4 fermions (2 up, 2 down) with Coulomb and linear forces in 3D

In the 3D continuum (ħ = 1), 4 fermions (2 up, 2 down) have H = Σ pᵢ²/2 + Σ (−1/rᵢⱼ + rᵢⱼ), with 6 pairs. Bound the lowest energy E at zero total momentum.

Final and intermediate bounds are rounded outwards (lower ones down, upper ones up), with their coefficients rounded in the safe direction. Gaps come from the printed numbers.

1. Hall and Post's identity. At zero total momentum Σ pᵢ² = Σ (pᵢ − pⱼ)²/4, so H is 1/2 of a sum over pairs of h = −∇² − 2/r + 2r. Total spin at least 0 makes at least 3·4·2/8 = 3 of the 6 pairs triplets on average, and those are odd in r. Odd levels lie higher, so that least number is the worst case.

2. A Coulomb envelope. Positive powers of r are convex in 1/r, so they lie above their tangents, and −∇² − g/r ≥ −g²/(2ℓ + 2)² at angular momentum ℓ.
Touching at r = 0.7, h ≥ −∇² + 2.8 − 2.98/r ≥ 2.8 − 2.98²/4 = 0.5799 for even pairs.
Touching at r = 1.4, h ≥ −∇² + 5.6 − 5.92/r ≥ 5.6 − 5.92²/16 = 3.4096 for odd pairs.
So E ≥ (3/2)·0.5799 + (3/2)·3.4096 ≥ 5.984.

3. Local energies. If φu > 0 and Q = r(h − ε)(φu)/φ ≥ 0, then h ≥ ε at that angular momentum, by Barta's inequality. The polynomial u is the series solution of Q = 0, cut off and rounded down.
Even pairs are lowest at ℓ = 0.
ε = 0.92, φ = exp(−2r): Q = −ru″ − (2 − 4r)u′ + (2 − 4.92r + 2r²)u.
Then u = 1 + r gives Q ≥ 1.08r − 2.92r² + 2r³ ≥ 0, as 2.92² ≤ 4·1.08·2.
ε = 1.05, φ = exp(−2.5r): Q = −ru″ − (2 − 5r)u′ + (3 − 7.3r + 2r²)u.
Then u = 1 + 1.5r + 0.78r² gives Q ≥ 0.02r + 1.19r² − 2.70r³ + 1.56r⁴ ≥ 0, as 2.70² ≤ 4·1.19·1.56.
ε = 1.11, φ = exp(−2.9r): Q = −ru″ − (2 − 5.8r)u′ + (3.8 − 9.52r + 2r²)u.
Then u = 1 + 1.9r + 1.45r² + 0.520r³ gives Q ≥ 0.02r + 0.002r² + 1.02r³ − 2.051r⁴ + 1.04r⁵ ≥ 0, as 2.051² ≤ 4·1.02·1.04.
Odd pairs are lowest at ℓ = 1.
ε = 3.6, φ = r·exp(−2r): Q = −ru″ − (4 − 4r)u′ + (6 − 7.6r + 2r²)u.
Then u = 1 + 1.5r gives Q ≥ 7.4r − 9.4r² + 3r³ ≥ 0, as 9.4² ≤ 4·7.4·3.
ε = 3.71, φ = r·exp(−2.3r): Q = −ru″ − (4 − 4.6r)u′ + (7.2 − 9r + 2r²)u.
Then u = 1 + 1.8r + 1.2r² gives Q ≥ 0.24r + 5.48r² − 7.2r³ + 2.4r⁴ ≥ 0, as 7.2² ≤ 4·5.48·2.4.
ε = 3.84, φ = r·exp(−2.7r): Q = −ru″ − (4 − 5.4r)u′ + (8.8 − 11.13r + 2r²)u.
Then u = 1 + 2.2r + 2.011r² + 0.9405r³ gives Q ≥ 0.0006r² + 5.5300r³ − 6.4458r⁴ + 1.881r⁵ ≥ 0, as 6.4458² ≤ 4·5.5300·1.881.
The first polynomials give E ≥ (3/2)·0.92 + (3/2)·3.6 = 6.78, and the last E ≥ (3/2)·1.11 + (3/2)·3.84 = 7.425.

4. A trial state. Fill the unit oscillator's orbitals, labelled by Cartesian quanta: (0,0,0) (1,0,0) for both spins. The pair distribution follows from the form factors ⟨a|e^(ik·r)|b⟩, quoted without e^(−x/2), where x = k²/2. Each mode contributes the Laguerre polynomial Lₙ(y) on the diagonal, and the squared modulus (m!/n!)y^(n−m)[Lₘ^(n−m)(y)]² between m < n quanta, with y half the square of that component of k. The squared form factors between different orbitals average to x/3 for (0,0,0)(1,0,0).
Averaged over directions, the square of the diagonal form factors' sum is 16 − 16x/3 + 0.8x².
Exchange removes the sum of all squared moduli, 2 + x²/5 (each spin).
Halving the rest, Σ⟨e^(ik·rᵢⱼ)⟩ = (6 − 8x/3 + x²/5)e^(−x). By Fourier transformation, xʲe^(−x) adds to ⟨rˢ⟩ the Gaussian's value times (−s/2)(1 − s/2)…(j − 1 − s/2).
In Σ⟨1/rᵢⱼ⟩ the powers of x count as 1, 1/2, 3/4 times √(2/π), which gives (6 − 4/3 + 0.15)·√(2/π) ≥ 3.8431.
In Σ⟨rᵢⱼ⟩ the powers of x count as 1, −1/2, −1/4 times 2√(2/π), which gives (6 + 4/3 − 0.05)·2√(2/π) ≤ 11.623.
No particle can lose a quantum, so the centre of mass is in its ground state, and the relative motion has the oscillator energy 2 + 9/2 = 13/2, half of it kinetic.

5. The upper bound. Stretching that state by t gives ⟨H⟩ ≤ 13/(4t²) − 3.8431/t + 11.623t. At t = 0.69, E ≤ 9.277.

Result: 7.425 ≤ E ≤ 9.277. Relative to the trial state's kinetic energy, (13/4)/0.69² ≈ 6.83, the gaps are 48.2% (Coulomb envelope), 36.6% (first polynomial) and 27.1% (last polynomial). The pair's numerical solution, which guided each ε, would give 7.656 (uncertified).

Second case. 4 fermions (2 up, 2 down) have H = Σ pᵢ²/2 + Σ (−1/rᵢⱼ + 2rᵢⱼ), with 6 pairs.

1. Hall and Post's identity. At zero total momentum Σ pᵢ² = Σ (pᵢ − pⱼ)²/4, so H is 1/2 of a sum over pairs of h = −∇² − 2/r + 4r. Total spin at least 0 makes at least 3·4·2/8 = 3 of the 6 pairs triplets on average, and those are odd in r.

2. A Coulomb envelope.
Touching at r = 0.6, h ≥ −∇² + 4.8 − 3.44/r ≥ 4.8 − 3.44²/4 = 1.8416 for even pairs.
Touching at r = 1.1, h ≥ −∇² + 8.8 − 6.84/r ≥ 8.8 − 6.84²/16 = 5.8759 for odd pairs.
So E ≥ (3/2)·1.8416 + (3/2)·5.8759 ≥ 11.576.

3. Local energies.
Even pairs are lowest at ℓ = 0.
ε = 2.4, φ = exp(−2.4r): Q = −ru″ − (2 − 4.8r)u′ + (2.8 − 8.16r + 4r²)u.
Then u = 1 + 1.4r gives Q ≥ 2.48r − 7.43r² + 5.6r³ ≥ 0, as 7.43² ≤ 4·2.48·5.6.
ε = 2.61, φ = exp(−3r): Q = −ru″ − (2 − 6r)u′ + (4 − 11.61r + 4r²)u.
Then u = 1 + 2r + 1.39r² gives Q ≥ 0.05r + 3.02r² − 8.138r³ + 5.56r⁴ ≥ 0, as 8.138² ≤ 4·3.02·5.56.
ε = 2.72, φ = exp(−3.5r): Q = −ru″ − (2 − 7r)u′ + (5 − 14.97r + 4r²)u.
Then u = 1 + 2.5r + 2.505r² + 1.180r³ gives Q ≥ 0.01r² + 3.1801r³ − 7.6446r⁴ + 4.72r⁵ ≥ 0, as 7.6446² ≤ 4·3.1801·4.72.
Odd pairs are lowest at ℓ = 1.
ε = 6.1, φ = r·exp(−2.2r): Q = −ru″ − (4 − 4.4r)u′ + (6.8 − 10.94r + 4r²)u.
Then u = 1 + 1.7r gives Q ≥ 8.1r − 14.6r² + 6.8r³ ≥ 0, as 14.6² ≤ 4·8.1·6.8.
ε = 6.4, φ = r·exp(−2.8r): Q = −ru″ − (4 − 5.6r)u′ + (9.2 − 14.24r + 4r²)u.
Then u = 1 + 2.3r + 1.98r² gives Q ≥ 11.64r² − 19.00r³ + 7.92r⁴ ≥ 0, as 19.00² ≤ 4·11.64·7.92.
ε = 6.56, φ = r·exp(−3.3r): Q = −ru″ − (4 − 6.6r)u′ + (11.2 − 17.45r + 4r²)u.
Then u = 1 + 2.8r + 3.239r² + 1.898r³ gives Q ≥ 0.0076r² + 13.517r³ − 20.165r⁴ + 7.592r⁵ ≥ 0, as 20.165² ≤ 4·13.517·7.592.
The first polynomials give E ≥ (3/2)·2.4 + (3/2)·6.1 = 12.75, and the last E ≥ (3/2)·2.72 + (3/2)·6.56 = 13.92.

4. A trial state. As in the last case.

5. The upper bound. Stretching that state by t gives ⟨H⟩ ≤ 13/(4t²) − 3.8431/t + 23.246t. At t = 0.57, E ≤ 16.512.

Result: 13.92 ≤ E ≤ 16.512. Relative to the trial state's kinetic energy, (13/4)/0.57² ≈ 10.0, the gaps are 49.4% (Coulomb envelope), 37.6% (first polynomial) and 25.9% (last polynomial). The pair's numerical solution would give 14.333 (uncertified).